A moment bootstrap for the Hubbard model on the dimerized zigzag ladder at n = 4/3

Spin-½ electrons move on an infinite one-dimensional lattice with sites A and B in each cell. Each cell's bonds, with the far end's cell offset in brackets, are of three types:
  α (strong): A–B, with t = 1
  β (weak): B–A(1), with t = 0.8
  γ (second neighbours): A–A(1), B–B(1), with t = −0.2
Each site has four bonds.

  H = −Σ_bonds t T_ij + Σ_sites U d_i,

with T_ij = Σ_σ (c†_iσ c_jσ + h.c.), n_i = n_i↑ + n_i↓ and d_i = n_i↑ n_i↓. Here U = 4. There are n = 4/3 electrons per site, or 8/3 per cell, and e is the ground-state energy per site. Which families of operators raise the lower bound on e most?

Bounds on e are rounded outwards (lower ones down, upper ones up), and a tiny safety margin can shift even round values. Gaps and percentages come from the rounded bounds.

For any operators O_a, the matrix ⟨O_a† O_b⟩ is positive semidefinite. The expectation values (moments) of a ground state averaged over the symmetries of H obey this. So the least energy of all symmetric moments that do, and that have the given density, is a lower bound, which a sum of squares certifies. Sites are named by position, so B1 is site B of cell 1. The equation of motion
  [c↑(A1), H] = 0.2 [c↑(A0) + c↑(A2)] − 0.8 c↑(B0) + 4 n↓(A1) c↑(A1) − c↑(B1)
suggests which O to try.

Positive density matrices on single bonds, kept throughout, give e ≥ 0.12779. At that optimum the amplitudes g = ⟨c†_i↑ c_j↑⟩ around a site have Σg² = 4 × 0.31839² ≈ 0.405, above Pauli's limit ⟨n↑⟩(1 − ⟨n↑⟩) = 0.667 × 0.333 ≈ 0.222. Operators are taken from windows: those of radius 0 to 2, counted in bonds, around the sites A0 B0 A1 hold 3, 7 and 11 sites. Taking as O every c_i and c†_i in the largest window gives 0.30083. That optimum has Σg² = 2 × 0.279² + 2 × 0.144² ≈ 0.197. The site is empty, spin up, spin down or doubly occupied with probabilities 0.022, 0.3115, 0.3115 and 0.355, for which Cauchy–Schwarz allows 0.3115(√0.022 + √0.355)² ≈ 0.172, so no state has these moments. Adding b_iσ = (2n_i,−σ − 1)c_iσ gives 0.42931. With windows of radius 0, 1 and 2 this bound is 0.16867, 0.42178 and 0.42931.

Upper bounds come from trial states. Uncorrelated sites, filled at random so as to minimize just the on-site terms, have energy 4/3. A Hartree–Fock state in a tripled cell (local spins up to 0.24, hardly any net spin, densities that differ by up to 0.15 on equivalent sites) gives e ≤ 0.64543. Matrix-product states of bond dimension 16, 40 and 100 give e ≤ 0.51733, 0.51281 and 0.51196. A gap is the distance from a lower bound to 0.51196, relative to the energy 4/3 − 0.51196 ≈ 0.82137 gained over the uncorrelated sites.

Each round now tries every remaining family and keeps the best. One-site operators fill the window of radius 1, and the others that of radius 0, which has 3 bonds. Here a pair i, j is a bond; a triple i, j, k is any three connected sites; ñ_i = n_i − 1; S is the spin. Adjoints and all spin components are included. The 3-site ρ is the density matrix of the sites A0 B0 A1, A0 B0 B1, B0 A1 A2 and A0 A1 A2. A ground state also has ⟨[H, O]⟩ = 0, which is tried for number-conserving O of low degree whose equation needs no new moments. Each entry is the rise of the rounded lower bound, in percent of the distance 0.08265 from 0.42931 to the upper bound, and 0 stands for anything under 0.05.
family | new moments at first | round 1 | round 2 | round 3 | round 4 | round 5 | round 6
{n_i, n_i², S_i, c†_i c_j} | 62 | 8.1 | 3.0 | 0 | 0 | 0 | 0
{c_i c_i, c_i c_j} | 23 | 0 | 0.1 | 0 | 0.1 | 0 | 0
ñ_i c_j | 74 | 24.2 | 9.9 | kept | kept | kept | kept
S_i c_j | 76 | 34.7 | kept | kept | kept | kept | kept
c†_i c_j c_j | 79 | 4.7 | 8.6 | 6.1 | 3.4 | 3.1 | kept
S_i S_j | 3 | 0 | 0 | 0 | 0 | 0 | 0
ñ_i ñ_j | 3 | 0 | 0 | 0 | 0 | 0 | 0
S_i b_j | 76 | 13.4 | 7.6 | 6.2 | kept | kept | kept
ñ_i b_j | 74 | 16.1 | 2.5 | 3.3 | 3.8 | 1.9 | 0.9
c†_i c_j c_k | 115 | 2.8 | 7.5 | 4.9 | 3.1 | 1.0 | 0.9
ñ_i ñ_j c_k | 76 | 0 | 0 | 0.5 | 0.8 | 0.4 | 0.3
3-site ρ | 288 | 24.7 | 9.8 | 5.6 | 4.3 | kept | kept
⟨[H, O]⟩ = 0 | 0 | 0.3 | 0.1 | 0 | 0.1 | 0.1 | 0.3
Once S_i c_j is in, the gain from c†_i c_j c_k grows from 2.8% to 7.5%.

In the ladder each row adds to those above it. The last columns are some uncertified means at one optimum. Sums and limits use their unrounded values.
added | moments | largest matrix | seconds for this solve alone | lower bound | gap | d_i | T_ij on α | T_ij on β | T_ij on γ | S_i·S_j on γ | Σg² | its Cauchy–Schwarz limit
bonds only | 28 | 4 | <0.1 | 0.12779 | 47% | 0.382 | 1.274 | 1.274 | −1.274 | −0.177 | 0.405 | 0.200
c_i | 40 | 11 | <0.1 | 0.30083 | 26% | 0.355 | 1.115 | 1.115 | −0.577 | −0.124 | 0.197 | 0.172
b_i | 68 | 22 | <0.1 | 0.42931 | 10% | 0.361 | 1.068 | 0.985 | −0.432 | −0.257 | 0.155 | 0.180
S_i c_j | 144 | 28 | <0.1 | 0.45800 | 6.6% | 0.366 | 1.047 | 0.959 | −0.493 | −0.046 | 0.156 | 0.186
ñ_i c_j | 215 | 34 | <0.1 | 0.46617 | 5.6% | 0.368 | 1.045 | 0.956 | −0.499 | −0.054 | 0.156 | 0.187
S_i b_j | 288 | 40 | 0.1 | 0.47133 | 4.9% | 0.370 | 1.045 | 0.960 | −0.502 | −0.056 | 0.157 | 0.189
3-site ρ | 476 | 40 | 0.2 | 0.47489 | 4.5% | 0.370 | 1.043 | 0.959 | −0.507 | −0.054 | 0.158 | 0.190
c†_i c_j c_j | 516 | 46 | 0.3 | 0.47747 | 4.2% | 0.371 | 1.043 | 0.956 | −0.507 | −0.053 | 0.157 | 0.191
c†_i c_j c_k | 612 | 52 | 0.3 | 0.47823 | 4.1% | 0.371 | 1.043 | 0.955 | −0.508 | −0.052 | 0.157 | 0.191
all the others at once | 732 | 61 | 0.7 | 0.47953 | 3.9% | 0.372 | 1.052 | 0.955 | −0.512 | −0.049 | 0.159 | 0.192

From the bound 0.47823 after round 6, leaving out c_i costs 0.08764; b_i costs 0.01755; S_i c_j costs 0.00590; ñ_i c_j costs 0.00299; c†_i c_j c_j costs 0.00250; S_i b_j costs 0.00161; 3-site ρ costs 0.00123; c†_i c_j c_k costs 0.00076.

The gap 0.03243 of the best bound splits among the terms of H by the difference of their uncertified means:
term | coefficient per site | mean in the bound | in the best trial state | part of the gap
d_i | 4 | 0.3724 | 0.3746 | 0.0088
T_ij on α bonds | −0.5 | 1.0518 | 1.0363 | 0.0078
T_ij on β bonds | −0.4 | 0.9548 | 0.9256 | 0.0117
T_ij on γ bonds | 0.2 | −0.5119 | −0.4910 | 0.0042
These approximate parts add up to 0.0325.

Result: 0.47953 ≤ e ≤ 0.51196, a gap of 3.9%. The best mean-field energy found, 0.64543, is too high by 0.13347 to 0.16590.